The one-dimensional soft-Coulomb model of [Li–H–He–H]³⁺

Four electrons on a continuous line repel by w(r) = 1/√(r² + 0.25), in atomic units. Fixed nuclei of charges 3, 1, 2 and 1 at x = −2.75, −0.75, 1.25 and 2.75 attract each with v(x) = −3/√((x + 2.75)² + 0.25) − 1/√((x + 0.75)² + 0.25) − 2/√((x − 1.25)² + 0.25) − 1/√((x − 2.75)² + 0.25). E is the lowest singlet. Nuclear repulsion is not included.

Bounds, including those on v and orbital energies, are rounded outwards (lower ones down, upper ones up). Gaps come from the printed numbers.

Cutting the line at ±8 with Neumann conditions can only lower E, and v ≥ −1.016 outside. With one, two, three or four electrons out there, their repulsion dropped and the rest bounded as below, the energy is at least −13.776 − 1.016 = −14.792, −9.922 − 2 × 1.016 = −11.954, −5.500 − 3 × 1.016 = −8.548 or −4 × 1.016 = −4.064. So a lower bound for |x| < 8 holds on the whole line, up to −14.792.

At the nuclei, v(−2.75) = −6 − 1/√4.25 − 2/√16.25 − 1/√30.5 = −7.162, v(−0.75) = −3/√4.25 − 2 − 2/√4.25 − 1/√12.5 = −4.708, v(1.25) = −3/√16.25 − 1/√4.25 − 4 − 1/√2.5 = −5.862 and v(2.75) = −3/√30.5 − 1/√12.5 − 2/√2.5 − 2 = −4.091. Inside the cuts, orbitals 1 to 6 have energies of at least −5.500, −4.691, −3.963, −3.295, −2.856, −2.182. Dropping w gives E ≥ −2 × 5.500 − 2 × 4.691 = −20.382.

A preliminary trial state gives E ≤ −16.69. Bazley's inequality w ≥ P[P(w + c)⁻¹P]⁻¹P − c holds for any projection P and shift c > 0. If P keeps the orbital products with energy under the cutoff −16.69 + 6c, all others stay at or above −16.69, and a finite matrix gives the bound. Projected singly, the pairs in the orbitals (1,1,2,2), even or odd under exchange, would trade means for harmonic means:
pair | number | ⟨w⟩ | 1/⟨1/(w + 0.2)⟩ − 0.2
(1,1) even | 1 | 1.431 | 1.285
(1,2) odd | 3 | 0.280 − 0.003 ≈ 0.277 | 0.266
(1,2) even | 1 | 0.280 + 0.003 ≈ 0.283 | 0.267
(2,2) even | 1 | 1.263 | 1.061
First order is about −20.382 + 1.431 + 3 × 0.277 + 0.283 + 1.263 ≈ −16.574. The cutoff −15.49 keeps 68 singlets and gives −16.783. The best trial state's main configurations in the first eight orbitals have these uncertified weights.
orbitals | energy | in that matrix's lowest state | in the best trial state
(1,1,2,2) | −2 × 5.500 − 2 × 4.691 = −20.382 | 0.9429 | 0.9301
(1,1,2,4) | −2 × 5.500 − 4.691 − 3.295 = −18.986 | 0.0185 | 0.0194
(1,1,2,5) | −2 × 5.500 − 4.691 − 2.856 = −18.547 | 0.0159 | 0.0185
(1,1,2,6) | −2 × 5.500 − 4.691 − 2.182 = −17.873 | 0.0031 | 0.0040
(1,1,4,4) | −2 × 5.500 − 2 × 3.295 = −17.590 | 0.0030 | 0.0038
(1,1,3,3) | −2 × 5.500 − 2 × 3.963 = −18.926 | 0.0028 | 0.0032
(1,2,2,6) | −5.500 − 2 × 4.691 − 2.182 = −17.064 | 0.0023 | 0.0032
all others | – | 0.0115 | 0.0178

Rayleigh–Ritz with walls at ±8 gives upper bounds, and gaps are relative to w's effect, 3.68.
c | cutoff | Neumann states | lower | upper | gap | time
0.2 | −15.49 | 68 | −16.783 | −16.692 | 2.5% | 0.13 s
0.5 | −13.69 | 194 | −16.744 | −16.701 | 1.2% | 0.27 s
1 | −10.69 | 806 | −16.723 | −16.706 | 0.46% | 0.94 s
So −16.723 ≤ E ≤ −16.706. Removing electrons in turn (the least spin is lowest, by Lieb–Mattis) leaves [Li–H–He–H]⁴⁺ in [−13.7757, −13.7661], costing 2.9303 to 2.9569, then [Li–H–He–H]⁵⁺ in [−9.92144, −9.92142], costing 3.84466 to 3.85428, then [Li–H–He–H]⁶⁺ in [−5.49966, −5.49965], costing 4.42176 to 4.42179.

Moving the four nuclei gives:
spacings | nuclear repulsion | that plus E
1, 1, 0.5 | 12.0201 | [−9.577, −9.558]
1.5, 1.5, 1 | 8.0604 | [−10.564, −10.547]
2, 2, 1.5 | 6.0047 | [−10.719, −10.701]
2.5, 2.5, 2 | 4.7737 | [−10.737, −10.707]
3.5, 3.5, 3 | 3.3798 | [−10.778, −10.724]